Bounds on ground-state correlations in the infinite-U Hubbard model on a chain with four-rings, hexagons and six sites per cell at n = 5/6

Spin-½ electrons move on an infinite one-dimensional lattice with sites A, B, C, D, E and F in each cell, and the operators c are projected so that no site is doubly occupied. Each cell's bonds, with the far end's cell offset in brackets, are of four types:
  α: A–C, A–F, C–E, E–F
  β: B–D
  γ: C–D, D–F, B–A(1), B–E(1)
  δ: D–B(1)
Coordination numbers are 3 for A, C, E and F, and 4 for B and D.

  H = −Σ_bonds t T_ij,

with T_ij = Σ_σ (c†_iσ c_jσ + h.c.) and n_i = n_i↑ + n_i↓. Here t = 1. There are n = 5/6 electrons per site, or 5 per cell, and e is the ground-state energy per site. What can be proved about ⟨S(A0)·S(C0)⟩ and ⟨n(D0)⟩, with S_i the spin at i, and about other local means, in any ground state averaged over the translations and point symmetries of H? Sites are named by position, so B1 is site B of cell 1.

Bounds and proved ranges are rounded outwards (lower ends down, upper ends up). Percentages and ratios come from the printed numbers.

Averaging also over spin rotations changes none of the means bounded here. The state's expectation values (moments) have the given density, and obey four more kinds of constraint. Minimizing and maximizing a mean over all symmetric moments that do so is a semidefinite program, whose dual certifies the range.

Positivity: ⟨O†O⟩ ≥ 0 for every O on one bond, and for all linear combinations of the following. Operators are taken from windows: those of radius 0 to 5, counted in bonds, around the site A0 hold 1, 4, 8, 15, 25 and 33 sites. The largest supplies c_i. That of radius 2 supplies S_i; n_i; c†_i c_j; c_i c_j; ñ_i c_j; S_i c_j; S_i S_j. Here a pair i, j is a bond; ñ_i = n_i − 2/3. Adjoints and all spin components are included. These involve 592 moments and give e ≥ −0.5380.

Energy: a ground state lies below every trial state. Uncorrelated sites, filled at random, have energy 0. A Fermi sea with one fixed spin direction on each site (a net spin of 0.42 per site) gives e ≤ −0.4822. Matrix-product states of bond dimension 16 and 100 give e ≤ −0.4822 and −0.4838. So the moments' energy is held below −0.4838.

Stationarity: ⟨[H, O]⟩ = 0 for every number-conserving O. A search among O of low degree gave 18 independent equations with no new moments, raising the bound to −0.5366. An example follows. We write S_ij = ½ c†_i σ c_j + h.c. (σ being the Pauli matrices).
O = Σ_σ c†_iσ c_jσ − h.c., with i = D0, j = C0, gives after merging equivalent terms
  −2⟨n(A0)⟩ + 2⟨n(B0)⟩ + 2⟨T(A0,D0)⟩ − ⟨T(B0,C0)⟩ − ⟨T(C0,F0)⟩ − ⟨T(C0,B1)⟩ − ⟨n(C0) T(A0,D0)⟩ + 4⟨S(C0)·S(A0,D0)⟩ + 0.5⟨n(D0) T(B0,C0)⟩ − 2⟨S(D0)·S(B0,C0)⟩ + 0.5⟨n(D0) T(C0,F0)⟩ − 2⟨S(D0)·S(C0,F0)⟩ + 0.5⟨n(D0) T(C0,B1)⟩ − 2⟨S(D0)·S(C0,B1)⟩ = 0.
From the best trial state's unrounded means these terms are about −1.670, 1.660, −0.530, −0.012, 0.330, 0.089, 0.269, −0.273, −0.001, 0.122, −0.159, 0.156, −0.051 and 0.070, which cancel to three decimals. Without stationarity, the moments found at the lowest and highest ⟨S(A0)·S(C0)⟩ make it 0.05 and −0.40.

Stability: the state is a ground state of H − μN for some chemical potential μ, so ⟨O†[H − μN, O]⟩ ≥ 0. This is imposed for linear combinations of one-site operators from the window of radius 2. Since μ is unknown, they have to conserve N. For Hermitian O it is the sum rule ⟨[O, [H, O]]⟩ ≥ 0:
  O = n(A1) gives 2⟨T(A1,C1)⟩ + ⟨T(B0,A1)⟩ ≥ 0.

The table has the proved ranges as constraints are added, and then as some are weakened again.
constraints | ⟨S(A0)·S(C0)⟩ | ⟨n(D0)⟩ | seconds
single bonds and energy | −0.707 to 0.236 | 0.557 to 0.943 | <0.1
positivity and energy | −0.326 to 0.214 | 0.636 to 0.931 | 2
+ stationarity | −0.325 to 0.208 | 0.670 to 0.876 | 2
+ stability | −0.325 to 0.208 | 0.670 to 0.876 | 2
no energy ceiling | −0.476 to 0.240 | 0.535 to 1.000 | 2
no energy ceiling and no stability | −0.476 to 0.240 | 0.535 to 1.000 | 2
For ⟨S(A0)·S(C0)⟩, stationarity narrows the range by 1.3%. With no ceiling it is 1.3 times as wide. For ⟨n(D0)⟩, stationarity narrows the range by 30%. With no ceiling it is 2.3 times as wide.

With all constraints, the proved ranges are these, beside uncertified values.
mean | bonds apart | proved range | best trial state | mean field
⟨n(D0)⟩ | 0 | 0.670 to 0.876 | 0.830 | 0.844
⟨n(A0)⟩ | 0 | 0.812 to 0.915 | 0.835 | 0.828
⟨T(A0,C0)⟩ | 1 | 0.106 to 0.375 | 0.324 | 0.340
⟨T(B0,D0)⟩ | 1 | −0.019 to 0.635 | 0.211 | 0.179
⟨T(C0,D0)⟩ | 1 | 0.225 to 0.354 | 0.298 | 0.294
⟨T(D0,B1)⟩ | 1 | −0.019 to 0.636 | 0.206 | 0.178
⟨S(A0)·S(C0)⟩ | 1 | −0.325 to 0.208 | 0.167 | 0.164
⟨S(B0)·S(D0)⟩ | 1 | −0.560 to 0.195 | −0.244 | 0.176
⟨S(C0)·S(D0)⟩ | 1 | −0.288 to 0.175 | 0.145 | 0.169
⟨S(A0)·S(D0)⟩ | 2 | −0.474 to 0.250 | 0.145 | 0.170
⟨n(C0) n(D0)⟩ | 1 | 0.587 to 0.703 | 0.671 | 0.677
⟨n(A0) n(C0)⟩ | 1 | 0.624 to 0.836 | 0.671 | 0.657
⟨n(D0) n(B1)⟩ | 1 | 0.355 to 0.783 | 0.679 | 0.704
⟨n(D0) n(D1)⟩ | 2 | 0.355 to 0.809 | 0.687 | 0.710

The sign of the spin correlation is left open for ⟨S(A0)·S(C0)⟩, ⟨S(B0)·S(D0)⟩, ⟨S(C0)·S(D0)⟩ and ⟨S(A0)·S(D0)⟩. The ranges exclude none of the mean-field values. The energy itself is known to 11% of the 0.4838 gained over the uncorrelated sites: −0.5366 ≤ e ≤ −0.4838.